A moment hierarchy for spins 5/2 on an elongated square pyramid

All 9 sites have spin s = 5/2. H = Σ J Sᵢ·Sⱼ over 16 bonds:
J = 1 on 1–2, 1–4, 1–5, 1–9, 2–3, 2–6, 2–9, 3–4, 3–7, 3–9, 4–8, 4–9, 5–6, 5–8, 6–7, 7–8
It has 1.0×10⁷ states and 8 site symmetries. Enclose its ground-state energy E₀.

Bounds, including those in the coupled state's steps, are rounded outwards (lower ones down, upper ones up). Gaps and percentages come from the printed bounds.

Luttinger–Tisza. As a matrix, J + diag(μ) ⪰ 0 for μ = 3.03 on {1,2,3,4}, 2.98 on {5,6,7,8} and 0.83 on {9}. Then H + ½Σ μSᵢ² is a sum of squares, and E₀ ≥ −½Σ μ s(s+1) = −½(4×3.03×8.75 + 4×2.98×8.75 + 0.83×8.75) ≥ −108.807. With s² instead, unentangled states have ⟨H⟩ ≥ −77.719.

Or split H into solvable pieces and their symmetry images, and add up the minima. S(A) sums the spins on the sites A:
  0.25 S₁·S(2,4,5) ≥ −0.25×(5/2)×(15/2 + 1) = −5.3125; likewise S₂·S(1,3,6), S₃·S(2,4,7) and S₄·S(1,3,8)
  0.5 S₅·S(1,6,8) ≥ −0.5×(5/2)×(15/2 + 1) = −10.625; likewise S₆·S(2,5,7), S₇·S(3,6,8) and S₈·S(4,5,7)
  0.25 S(1,2,9)² ≥ 0.25×(1/2)×(3/2) = 0.1875; likewise S(1,4,9)², S(2,3,9)² and S(3,4,9)²
  0.25 S₁·S₅ ≥ −0.25×(5/2)×(5/2 + 1) = −2.1875; likewise S₂·S₆, S₃·S₇ and S₄·S₈
Pairs in several pieces get their full J: 0.5 + 2×0.25 = 1 on 1–2, 1–5; 2×0.5 = 1 on 1–9, 5–6 (and pairs equivalent by symmetry). Subtract the squares' s(s+1) terms, 3×8.75 = 26.25. So E₀ ≥ −4×5.3125 − 4×10.625 + 4×0.1875 − 4×2.1875 − 26.25 = −98. Luttinger–Tisza's optimum would make 0.5 S₅·S(1,6,8) ≈ −13.0, below its minimum.

From above, couple spins of sizes a and b to c (a ⊗ b → c), step by step. In a coupled state Sᵢ acts as gᵢS(A) (projection theorem), with g = 1 at first. Joining A to B adds the energy K times the product S(A)·S(B), where K = Σ J gᵢgⱼ over the bonds between them:
  Align S(2,4) to 5: g = 1/2.
  Align S(3,6,8) to 15/2: g = 1/3.
  S(3,6,8) with S₇, 15/2 ⊗ 5/2 → 5: product (30 − 63.75 − 8.75)/2 = −21.25, K = 3×1×(1/3) = 1, energy −21.25; g scales by (63.75 − 21.25)/30 = 17/12 and −5/12.
  S₁ with S(3,6,7,8), 5/2 ⊗ 5 → 15/2: product (63.75 − 8.75 − 30)/2 = 12.5, K = 0, energy 0; g scales by (8.75 + 12.5)/63.75 = 1/3 and 2/3.
  S(1,3,6,7,8) with S₅, 15/2 ⊗ 5/2 → 5: product (30 − 63.75 − 8.75)/2 = −21.25, K = 1×(1/3) + 2×1×(17/54) = 26/27, energy −1105/54; g scales by (63.75 − 21.25)/30 = 17/12 and −5/12.
  S(1,3,5,6,7,8) with S(2,4), 5 ⊗ 5 → 2: product (6 − 30 − 30)/2 = −27, K = 2×1×(17/36)×(1/2) + 4×1×(289/648)×(1/2) = 221/162, energy −221/6; g scales by 1/2 and 1/2.
  S(1…8) with S₉, 2 ⊗ 5/2 → 1/2: product (0.75 − 6 − 8.75)/2 = −7, K = 1×(17/72) + 2×1×(1/4) + 1×(289/1296) = 1243/1296, energy < −6.71373.
So E₀ ≤ −21.25 − 1105/54 − 221/6 − 6.71373 < −85.260, with S = 1/2.

Matrix-product states of spin 1/2 keeping 10, 30, 100 and 286 multiplets (3 s) certify E₀ ≤ −86.874, −87.272, −87.282 and −87.282. From below, minimize ⟨H⟩ over moments that obey ⟨O†O⟩ ≥ 0 for O in a growing span of operators, and two commutator conditions that any ground state meets. Quadratics are Sᵢ·Sⱼ, Sᵢ×Sⱼ and the symmetric traceless tensors SᵢᵃSⱼᵇ (also with i = j). Gaps are relative to the best trial energy, −87.282:
  the identity and the 9 spins, which is Luttinger–Tisza with the best μ (9 moments, <0.1 s): E₀ ≥ −108.639, gap 24%
  + quadratics on the 16 bonds (78 moments, <0.1 s): E₀ ≥ −87.888, gap 0.69%
  + quadratics on 32 pairs within distance 2 (125 moments, 0.1 s): E₀ ≥ −87.529, gap 0.28%
  + quadratics on all 36 pairs (125 moments, 0.1 s): E₀ ≥ −87.487, gap 0.23%
  + ⟨[H, Sᵢ·Sⱼ×Sₖ]⟩ = 0 (125 moments, 0.1 s): E₀ ≥ −87.473, gap 0.22%
  + ⟨[O†, [H, O]]⟩ ≥ 0 (125 moments, 0.4 s): E₀ ≥ −87.440, gap 0.18%
  + Sᵢ(Sⱼ·Sₖ) and Sᵢ·Sⱼ×Sₖ on connected sites (753 moments, 1 s): E₀ ≥ −87.295, gap 0.015%
So −9.6995 ≤ E₀/9 ≤ −9.6980. Entanglement gains at least −77.719 + 87.282 = 9.563, and the enclosure's width, 0.013, is 0.14% of that.

The quadratics gain 21.152 in reaching −87.487. That bound falls to −89.350 (9% of the gain lost) without Sᵢ·Sⱼ, falls to −102.597 (71% of the gain lost) without Sᵢ×Sⱼ and barely changes without the tensors.

Uncertified mean ⟨Sᵢ·Sⱼ⟩ in the last relaxation (trial state in brackets), for 32 of the 36 pairs:
  distance 1: −6.08 (−6.10) on 4 pairs like 1–2, −6.79 (−6.80) on 4 pairs like 1–5, −1.97 (−1.95) on 4 pairs like 1–9, −6.98 (−6.98) on 4 pairs like 5–6
  distance 2: 6.10 (6.10) on 2 pairs like 1–3, 5.85 (5.85) on 8 pairs like 1–6, 6.10 (6.10) on 2 pairs like 5–7
  distance 3: −5.91 (−5.92) on 4 pairs like 1–7
The pieces' gap of 12% arises as the trial state's unrounded correlations give 0.25 S₁·S(2,4,5) ≈ −4.75 against −5.3125, 0.5 S₅·S(1,6,8) ≈ −10.38 against −10.625, 0.25 S(1,2,9)² ≈ 1.6 against 0.1875 and 0.25 S₁·S₅ ≈ −1.70 against −2.1875.

With ⟨H⟩ at most the trial energy, quadratics and commutators certify that in any ground state ⟨Sᵢ·Sⱼ⟩, averaged over the 4 pairs like 1–9, is in [−2.3, −1.61], out of [−8.75, 6.25]. Likewise S(S+1) ≤ 2.8, so the total spin is 1/2.